Moment hierarchy for a compass-type model on the bilayer kagome lattice, K = (1, 1)

Spins 1/2 with Pauli matrices σ = (X, Y, Z) sit on the infinite bilayer kagome lattice. Its 2D cell has six sites (A1 to A6), and A2(0,−1) is A2 shifted by (0,−1) cells. Each cell's 15 bonds form two symmetry classes:
class 1, K₁ = 1: x-bonds A1–A2, A1–A2(0,−1), A4–A5, A4–A5(0,−1); y-bonds A1–A3, A1–A3(1,−1), A4–A6, A4–A6(1,−1); z-bonds A2–A3, A2–A3(1,0), A5–A6, A5–A6(1,0) (in a layer, making separate nets)
class 2, K₂ = 1: x-bond A2–A5; y-bond A1–A4; z-bond A3–A6 (rungs, making dimers)
H = Σ K σᵞᵢσᵞⱼ counts each bond once. Here γ is the bond's own axis. Bound the ground-state energy per site, e.

Bounds and proved ranges are rounded outwards (lower ends down, upper ends up). Gaps and percentages come from the printed numbers.

Let k₁, k₂ be the means of ⟨σᵞσᵞ⟩ over each class. Then e = 2k₁ + 0.5 k₂. A symmetry that permutes the bonds' axes permutes X, Y and Z with them, by a rotation that includes time reversal if the permutation is odd. Squares give a first bound. Products are symmetrized, so that anticommuting strings cancel, and a string outside H is bounded by ±1.
Call A1 site 0 and A2, A2(0,−1), A3, A3(1,−1), A4 sites 1 to 5, with T₁ = X₀X₁+X₀X₂+Y₀Y₃+Y₀Y₄ and T₂ = Y₀Y₅. For V = 3.6 + T₁ + T₂,
  0 ≤ V² = 12.96 + 7.2 T₁ + 7.2 T₂ + T₁² + 2T₁T₂ + T₂².
On average T₁ = 4k₁, T₂ = k₂, T₁² ≤ 8, T₁T₂ ≤ 2 and T₂² = 1, so 28.8 k₁ + 7.2 k₂ ≥ −25.96.
Multiplying by 5/72 gives e ≥ −1.8028.

Any state bounds e from above. These repeat a unit along the given cell vectors, perhaps with commuting or disjoint gates on top, so that interval arithmetic can evaluate them on the infinite lattice.
optimized unit | repeated by | e ≤
six unentangled spins | (1,0) (0,1) | −1.2807
six spins with 15 commuting gates exp(−iθSᶻSᶻ), one a bond, in local axes | (1,0) (0,1) | −1.3403
one 12-site cluster | (1,0) (1,−2) | −1.3259
two 12-site clusters joined by eight 3-site gates | (2,−4) (1,0) | −1.3480

The matrix ⟨P†Q⟩ over any list of operators is positive semidefinite in every state. A ground state averaged over symmetries keeps its energy, so entries can be equated under translations and 12 point operations, and many vanish or coincide by spin symmetries and time reversal. Optimizing over the remaining entries, or moments, is a semidefinite program, whose dual certificate is verified in interval arithmetic. The list is centred on A1, with 1 included, and reach is the sum of an operator's sites' distances from the centre, in bonds. For example, with A1, A2, A3, A4 as sites 0 to 3, the matrix's real part includes
P \ Q | X₀ | X₁ | iZ₀Y₂ | iZ₀Y₃
X₀ | 1 | k₁ | k₁ | k₂
X₁ | k₁ | 1 | 0 | 0
iZ₀Y₂ | k₁ | 0 | 1 | ⟨Y₂Y₃⟩
iZ₀Y₃ | k₂ | 0 | ⟨Y₂Y₃⟩ | 1

rung | operators added (how many) | moments | e ≥ | relative gap to −1.3480 | uncertified k₁, k₂ | seconds
1 | X, Y, Z to reach 1 (18); H's own bond strings to reach 1 (5) | 7 | −1.7678 | 31% | −0.71, −0.71 | <0.1
2 | X, Y, Z to reach 5 (336); H's own bond strings to reach 6 (75) | 247 | −1.5630 | 16% | −0.58, −0.82 | 0.1
3 | other Pauli strings on bonds to reach 4 (232) | 439 | −1.4772 | 9.6% | −0.58, −0.64 | 0.2
4 | products of spins two steps apart to reach 3 (288) | 977 | −1.4538 | 7.8% | −0.56, −0.65 | 0.7
5 | three-spin products to reach 3 (702) | 1385 | −1.4099 | 4.6% | −0.54, −0.64 | 2
6 | X, Y, Z to reach 7 (660); H's own bond strings to reach 9 (213); other Pauli strings on bonds to reach 10 (1912); products of spins two steps apart to reach 7 (2394) | 5277 | −1.3958 | 3.5% | −0.54, −0.64 | 73
Three-spin products live on connected triples.

Starting from rung 5's −1.4099, each group of operators is either dropped or extended by one shell, and the extensions' gains were used to choose rung 6:
operators | e ≥ if dropped | next reach (how many) | moments | e ≥ if extended
X, Y, Z | −1.4146 | 6 (486) | 1527 | −1.4094
H's own bond strings | −1.4110 | 7 (125) | 1709 | −1.4090
other Pauli strings on bonds | −1.4173 | 5 (488) | 1595 | −1.4064
products of spins two steps apart | −1.4161 | 4 (702) | 1785 | −1.4049
three-spin products | −1.4538 | not run | – | –
Dropping three-spin products costs most, 0.0439 or 71% of that rung's gap. Of the extensions that were run, that of products of spins two steps apart gains most, 0.005 or 8.1% of that rung's gap. Adding other Pauli strings on bonds gained 0.0858 at first, but only 0.0074 of that is lost by dropping them now.

Rung 6 raises the −1.8028 worked out above to −1.3958, with a separate certificate that isn't printed. So −1.3958 ≤ e ≤ −1.3480, which is 0.0673 to 0.1151 below the unentangled state's −1.2807. Minimizing and maximizing a mean under rung 5 and e ≤ −1.3480 bounds it too.
symmetry-averaged mean | rung 6, uncertified | best trial state | proved range
k₁ | −0.539 | −0.517 | −0.564 to −0.477
k₂ | −0.636 | −0.627 | −0.786 to −0.440

At other values of K₂, rung 5 and a state with commuting gates, its repeating unit and angles chosen afresh for each row, give these bounds, beside the rung's uncertified means:
K₂ | e ≥ | e ≤ | relative gap | k₁ | k₂
0.25 | −1.1875 | −1.1297 | 5.1% | −0.56 | −0.53
0.5 | −1.2570 | −1.1954 | 5.2% | −0.56 | −0.58
0.75 | −1.3315 | −1.2657 | 5.2% | −0.55 | −0.61
1.25 | −1.4915 | −1.4189 | 5.1% | −0.54 | −0.67
1.5 | −1.5761 | −1.5012 | 5.0% | −0.53 | −0.69
2 | −1.7531 | −1.6753 | 4.6% | −0.51 | −0.73